Inner projections for two charged anyons with statistics parameter 1/2 in a trap, with screened Coulomb repulsion

Two anyons in a plane gain the phase exp(iπα), α = 1/2, on exchange, and their wavefunction vanishes at contact. They have H = ½(p₁² + p₂² + r₁² + r₂²) + V in oscillator units, with V = 5/(r + r³) at distance r. E is the lowest level with relative angular momentum −2 + α and an unexcited centre of mass.

Bounds are rounded outwards (lower ones down, upper ones up). Gaps come from the printed numbers.

Write the state as f(r) times the free r^(3/2) exp(−r²/4). On f, H = 7/2 + K + V, and means ⟨…⟩ have the weight r⁴ exp(−r²/2). Here Krᵏ = k rᵏ − k(k + 3) rᵏ⁻², so Kr = −4/r + r and Kr² = −10 + 2r². Its levels are 0, 2, 4, … ⟨Krᵏ⟩ = 0 and ⟨r⟩ = μ = (8/3)√(2/π) ≈ 2.127692 give ⟨r⁻¹⟩ = (1/4)μ, ⟨r²⟩ = 5, ⟨r³⟩ = 6μ, ⟨r⁴⟩ = 35, ⟨r⁵⟩ = 48μ, ⟨r⁶⟩ = 315 and ⟨r⁷⟩ = 480μ.

Schwarz's inequality gives V ≥ |g⟩⟨g|/⟨g²/V⟩ for any g. Choosing g = (K − ε)f makes this weaker repulsion solvable: it lifts as many of K's levels above ε as the quadratic form G = ⟨fg⟩ + ⟨g²/V⟩ has negative directions. Try f = 1 + (5/4)r, with Kf = −5/r + (5/4)r and 1/V = (r + r³)/5:
⟨f²⟩ = ⟨1 + (5/2)r + (25/16)r²⟩ = 1 + (5/2)μ + 125/16 = 141/16 + (5/2)μ
⟨f Kf⟩ = ⟨−5/r − 25/4 + (5/4)r + (25/16)r²⟩ = −(5/4)μ − 25/4 + (5/4)μ + 125/16 = 25/16
⟨(r + r³)f²⟩ = ⟨r + (5/2)r² + (41/16)r³ + (5/2)r⁴ + (25/16)r⁵⟩ = μ + 25/2 + (123/8)μ + 175/2 + 75μ = 100 + (731/8)μ
⟨(r + r³)f Kf⟩ = ⟨−5 − (25/4)r − (15/4)r² − (75/16)r³ + (5/4)r⁴ + (25/16)r⁵⟩ = 20 + (325/8)μ
⟨(r + r³)(Kf)²⟩ = ⟨25/r + (25/2)r − (175/16)r³ + (25/16)r⁵⟩ = (25/4)μ + (25/2)μ − (525/8)μ + 75μ = (225/8)μ.
So G ≈ 13.53077 − 56.70673ε + 58.88357ε², negative from 0.436 to 0.527. Hence E − 7/2 ≥ 0.527.

At ε = 0.567, one level must be lifted:
f = 1 + 2.1r − 0.12r²
g = −8.4/r + 0.633 + 0.9093r − 0.17196r²
⟨fg⟩ ≈ ⟨−8.4/r − 17.007 + 3.2466r + 1.66161r² − 0.470232r³ + 0.0206352r⁴⟩ ≈ −11.5402
⟨g²/V⟩ ≈ ⟨14.112/r − 2.12688 + 11.1369r − 1.31886r² − 2.85329r³ + 0.745475r⁴ + 0.127739r⁵ − 0.0625453r⁶ + 0.00591405r⁷⟩ ≈ 11.5314.
G ≈ −0.0088 < 0, so E − 7/2 ≥ 0.567. Bazley's projection on 1, 2, 4, 8 and 16 of K's eigenfunctions gives 0.335, 0.472, 0.544, 0.5641 and 0.56745.

Building f from the first n of 1, r, r², …, with Rayleigh–Ritz in the same, encloses E − 7/2. Gaps are relative to V's shift of this level, about 0.568.
n | lower | upper | gap | time
2 | 0.554 | 0.570 | 2.8% | 7 ms
3 | 0.56735 | 0.56799 | 0.11% | 8 ms
4 | 0.56783 | 0.56798 | 0.026% | 10 ms
6 | 0.567905 | 0.567958 | 0.0093% | 20 ms
8 | 0.5679522 | 0.5679547 | 0.00044% | 30 ms
12 | 0.567954593 | 0.567954651 | 1.0×10⁻⁵% | 60 ms
So 4.067954593 ≤ E ≤ 4.067954651.